A wire network of seven cells at flux 2/5 per square

· · 1 · · ·
· 2 2 2 3 4
· 2 2 2 2 ·
5 6 · 7 · ·

Equal digits mark the unit squares of one cell, and thin wires follow the cells' outlines. With f = 2/5 flux quanta per square, bound the lowest eigenvalue λ of (−i d/ds − a)², where a is the vector potential along a wire and junctions are Kirchhoff. In a superconductor, λ sets the Little–Parks shift of Tc.

Bounds are rounded outwards (lower ones down, upper ones up). Percentages come from the printed bounds.

From the picture's lower left corner, the junctions are at A(2, 3), B(3, 3), C(4, 3), D(5, 3), E(5, 2), F(1, 1), G(2, 1), H(3, 1), I(4, 1), J(1, 0). A ring of length P whose flux is δ from an integer costs at least (2πδ/P)². Share out each wire's kinetic energy among rings:

cells enclosed | wires | P | flux | level | share | share×level ≥
1 | AB AB′ | 4 | 2/5 | π²/25 | 1/4 | 0.0986
3 | CD CE DE | 4 | 2/5 | π²/25 | 1/4 | 0.0986
4 | DE DE′ | 4 | 2/5 | π²/25 | 1/4 | 0.0986
5 | FJ FJ′ | 4 | 2/5 | π²/25 | 1/4 | 0.0986
6 | FG FJ GJ | 4 | 2/5 | π²/25 | 1/4 | 0.0986
7 | HI HI′ | 4 | 2/5 | π²/25 | 1/4 | 0.0986
1, 2, 3 | AB′ AF BC CD DE EI FG GH HI | 14 | 18/5 | 4π²/1225 | 1/2 | 0.0161
2, 3, 4 | AB AF BC CD DE′ EI FG GH HI | 14 | 18/5 | 4π²/1225 | 1/4 | 0.0080
2, 6, 7 | AB AF BC CE EI FJ GH GJ HI′ | 16 | 18/5 | π²/400 | 1/4 | 0.0061

No wire's shares may exceed 1 in all, and each wire collects share×level from every ring through it. The phase θ is for later.

wire | cells beside it | ℓ | θ = 2πf∫x dy | share used | cost per probability
AB | 1, 2 | 1 | 0 | 3/4 | 0.0986 + 0.0080 + 0.0061 = 0.1127
AB′ | 1 | 3 | −4π/5 | 3/4 | 0.0986 + 0.0161 = 0.1147
AF | 2 | 3 | −8π/5 | 1 | 0.0161 + 0.0080 + 0.0061 = 0.0302
BC | 2 | 1 | 0 | 1 | 0.0161 + 0.0080 + 0.0061 = 0.0302
CD | 3 | 1 | 0 | 1 | 0.0986 + 0.0161 + 0.0080 = 0.1227
CE | 2, 3 | 2 | −16π/5 | 1/2 | 0.0986 + 0.0061 = 0.1047
DE | 3, 4 | 1 | −4π | 1 | 0.0986 + 0.0986 + 0.0161 = 0.2133
DE′ | 4 | 3 | −24π/5 | 1/2 | 0.0986 + 0.0080 = 0.1066
EI | 2 | 2 | −4π | 1 | 0.0161 + 0.0080 + 0.0061 = 0.0302
FG | 2, 6 | 1 | 0 | 1 | 0.0986 + 0.0161 + 0.0080 = 0.1227
FJ | 5, 6 | 1 | −4π/5 | 3/4 | 0.0986 + 0.0986 + 0.0061 = 0.2033
FJ′ | 5 | 3 | 0 | 1/4 | 0.0986
GH | 2 | 1 | 0 | 1 | 0.0161 + 0.0080 + 0.0061 = 0.0302
GJ | 6 | 2 | −8π/5 | 1/2 | 0.0986 + 0.0061 = 0.1047
HI | 2, 7 | 1 | 0 | 1 | 0.0986 + 0.0161 + 0.0080 = 0.1227
HI′ | 7 | 3 | 4π/5 | 1/2 | 0.0986 + 0.0061 = 0.1047

The cheapest wire bounds the whole, so λ ≥ 0.0302, set by AF, BC, EI and GH. From above, London's trial state has constant modulus. If its phase winds (0, 3, 0, 1, 0, 1, 0) times around the cells, its loop currents 2πj obey Kirchhoff's equations, with lengths as resistances and winding − flux as the source:

4j₁ − j₂ = −2/5
−j₁ + 12j₂ − 2j₃ − j₆ − j₇ = 3 − 14/5
−2j₂ + 4j₃ − j₄ = −2/5
−j₃ + 4j₄ = 1 − 2/5
4j₅ − j₆ = −2/5
−j₂ − j₅ + 4j₆ = 1 − 2/5
−j₂ + 4j₇ = −2/5

Thus j = (−3, 0, −2, 4, −2, 4, −3)/30, and Σj×(right side) = 22/75. Times 4π², over the total length 29, this gives λ ≤ 0.3994. The windings (0, 3, 0, 0, 0, 1, 0) give the next-lowest value, 0.4018.

Solving on each wire gives an exact count. The levels below k² number Σ⌊kℓ/π⌋ plus the negative pivots of the Hermitian matrix with diagonal Σ cot kℓ and off-diagonals −Σexp(iθ)/sin kℓ.

Here every kℓ is below π, so only the pivots count.

k | pivots, A to J | count
0.5348 | 1.62, 2.31, 2.26, 1.64, 2.10, 1.97, 1.97, 1.39, 0.092, 0.084 | 0
0.5349 | 1.62, 2.31, 2.26, 1.64, 2.10, 1.97, 1.96, 1.38, 0.086, −0.035 | 1

The count gives 0.28601 ≤ λ ≤ 0.28612. The rings reach 11% of that upper bound, and London's exceeds it by 40%.

The three methods at this and other fields:

flux f | rings' bound, best shares | λ | London's bound | windings
1/16 | 0.0163 | 0.0379 to 0.0380 | 0.0392 | (0, 1, 0, 0, 0, 0, 0)
1/8 | 0.0190 | 0.0387 to 0.0388 | 0.0396 | (0, 1, 0, 0, 0, 0, 0)
3/16 | 0.0498 | 0.106 to 0.107 | 0.110 | (0, 2, 0, 0, 0, 0, 0)
1/4 | 0.0375 | 0.144 to 0.145 | 0.159 | (0, 2, 0, 0, 0, 0, 0)
3/8 | 0.0371 | 0.269 to 0.270 | 0.356 | (0, 3, 0, 0, 0, 0, 0)
2/5 | 0.0316 | 0.28601 to 0.28612 | 0.400 | (0, 3, 0, 1, 0, 1, 0)
1/2 | 0.0647 | 0.328 to 0.329 | 0.443 | (0, 4, 0, 1, 1, 0, 0)